Delsarte–Yudin and Cohn–Woo three-point bounds for 23 particles on the sphere S⁶ with the Coulomb repulsion 1/r

N = 23 classical particles lie on the unit sphere in ℝ⁷, and r is the chord between two. The energy E sums 1/r over all 253 pairs, and E₀ is its minimum.

Bounds are rounded outwards (lower ones down, upper ones up). The percentages that pairs and triples leave or close come from the printed bounds, and shares of the slack are rounded so that they add up.

With t = x·y = 1 − r²/2, a pair has f(t) = 1/(2 − 2t)^(1/2). The zonal polynomials of S⁶ are P₁ = t, P₂ = (7t² − 1)/6, P₃ = (3t³ − t)/2, P₄ = (33t⁴ − 18t² + 1)/16, … By the addition theorem, each structure factor S_k = 1 + (2/23) Σ_pairs P_k(t) is a sum of squares. For h = Σ c_k P_k,
E = 264.5 c₀ − 11.5 h(1) + Σ_pairs (f − h) + 11.5 Σ_(k≥1) c_k S_k,
so E₀ ≥ 264.5 c₀ − 11.5 h(1) if h ≤ f and c₁, c₂, … ≥ 0.

Where should h touch f? The uniform moments are ⟨t^j⟩ = 0, 1/7, 0, 1/21, … If S₁ to S_m vanished, a particle's 22 partners would have Σ t^j = 23⟨t^j⟩ − 1 = −1, 16/7, −1, 2/21, … up to j = m. Rule m, the Gauss or Radau quadrature for these sums, puts w partners at each root t of a polynomial. As f's derivatives are nonnegative, its Hermite interpolant there is an h ≤ f. Each has c_k ≥ 0, and proves E₀ ≥ 11.5 Σ w f. The last column is the rule's own 1 + Σ w P_(m+1)(t), which no real configuration can make negative. All entries are calculated from the unrounded t and w.
m | polynomial | t (w) | f(t) | lower bound | S_(m+1)
1 | 22t + 1 | −1/22 (22) | 0.6916 | 174.96 | −2.6
2 | (t + 1)(49t − 3) | −1 (2.21), 0.061 (19.79) | 0.5000, 0.7298 | 178.79 | −1.8
3 | 35t² + 14t − 3 | −0.555 (6.21), 0.155 (15.79) | 0.5671, 0.7690 | 180.156 | 1.0
At m = 4 the rule needs w = −13 at t = −1. Rule 3 has S₅ = 2.0, S₆ = 0.81, S₇ = 0.45, S₈ = 1.2, S₉ = 1.2, and nothing negative up to k = 16, so by duality those degrees add nothing.

For an explicit h of degree 3, round the nodes to −0.55, −0.55, 0.15, 0.15 (doubled where h is tangent). Calculated unrounded and shown to 5 decimals, f's divided differences are
order 0: 0.56796, 0.56796, 0.76696, 0.76696
order 1: 0.18321, 0.28429, 0.45116
order 2: 0.1444, 0.23838
order 3: 0.13426
h = 0.56796 + 0.18321(t + 0.55) + 0.1444(t + 0.55)² + 0.13426(t + 0.55)²(t − 0.15)
= 0.70632 + 0.36051t + 0.27195t² + 0.13426t³
= 0.74517 + 0.40526 P₁ + 0.2331 P₂ + 0.08951 P₃.
Here f − h = (t + 0.55)²(t − 0.15)² f⁽⁴⁾(ξ)/24 ≥ 0, h(1) = 1.473 and E₀ ≥ 180.15.

Could real particles follow rule 3? Call its shells A, B. The polynomials ℓ_a = Σ ℓ_ak P_k that are 1 on shell a and 0 on the others are 0.218 − 1.4102 P₁, 0.782 + 1.4102 P₁. Sums of their products would be uniform averages, so a pair in shell c, at t, would carry 23 Σ ℓ_ak ℓ_bk P_k(t)/n_k − ℓ_a(1)δ_bc − ℓ_b(1)δ_ac triangles with the other sides a and b, where n_k = 1, 7 counts harmonics. The table uses the unrounded t and ℓ.
ab on c | Gram determinant | count
AA on A | −0.264 | −0.146
AB on A | 0.456 | 5.352
BB on A | 0.618 | 10.443
AA on B | 0.456 | 2.103
AB on B | 0.618 | 4.103
BB on B | 0.936 | 10.692
The count is negative for AA on A. About one particle, each of its B partners would see others at azimuthal cosines −0.593 (×4.103), 0.134 (×10.692), so (from the unrounded values) their structure factors on S⁵ would start 0, 0, 0.27, 1.19, 1.91, 0.66.

For three distinct particles x, y, z let u = x·y, v = x·z, p = y·z − uv and q = (1 − u²)(1 − v²). The zonal polynomials of the azimuths about x become Q₀ = 1, Q₁ = p, Q₂ = (6p² − q)/5, Q₃ = (8p³ − 3pq)/5, Q₄ = (80p⁴ − 48p²q + 3q²)/35, Q₅ = (24p⁵ − 20p³q + 3pq²)/7, … Averaged over triples, M_k[i, j] = 21⟨u^i v^j Q_k⟩ + ⟨u^(i+j) (1 − u²)^k⟩ is positive semidefinite, by the same addition theorem, and the Gram determinant requires q ≥ p². A semidefinite program adds this up to total degree D, and interval arithmetic verifies its bound.
D | moments | nearest shells t (w) with w > 0.06, uncertified | lower bound | seconds
6 | 22 | −0.55 (6.1), −0.06 (0.5), 0.16 (15.3) | 180.171 | 0.2
8 | 40 | −0.58 (5.3), −0.27 (1.3), 0.15 (14.4), 0.3 (1) | 180.2212 | 0.2
10 | 66 | −0.67 (1.3), −0.54 (4.5), 0.01 (4.2), 0.18 (12) | 180.2276 | 0.5
12 | 101 | −0.75 (0.2), −0.55 (5.7), −0.21 (0.6), 0.1 (5.3), 0.19 (10.2) | 180.2343 | 3.0
14 | 146 | −0.61 (1.3), −0.52 (4.9), −0.01 (1.2), 0.17 (14.4), 0.31 (0.2) | 180.2348 | 14
16 | 203 | −0.54 (6.5), 0.16 (15.5) | 180.2352 | 46

The best of 1000 numerical descents has, numerically, 4 kinds of site (8 + 6 + 6 + 3), with t from −0.807 to 0.305. Its verified energy gives 180.2352 ≤ E₀ ≤ 180.3037. Random positions average 192.76, so the correlation energy (the amount that the upper bound saves) is 12.46. Pairs alone leave 1.2% of the correlation energy. Triples close 10.2% of that at D = 6, 44.1% at D = 8, 48.5% at D = 10, 53.0% at D = 12, 53.4% at D = 14 and 53.6% at D = 16, leaving 0.55%.

At D = 8 the gain over pairs (uncertified) falls to 54% without M₀, 26% without M₁ and 54% without M₂. It stays above 95% without any one of q ≥ p², M₃ and M₄. At D = 16, S₁ to S₅ are 0, 0, 0.075, 0.95, 2.0 in the relaxed optimum (where 0 means under 10⁻⁴) and 1.3×10⁻⁸, 0.0075, 0.0013, 1.2, 1.7 in the trial. On the trial, the certificate's slack comes from penalized triangles (53%), M₂ (18%), M₃ (17%), pairs off the contacts (8%) and smaller terms (4%). No pair's slack can exceed the gap, so interval bounds on it show that a ground state has every r in [0.43, 0.58] or [0.67, 2].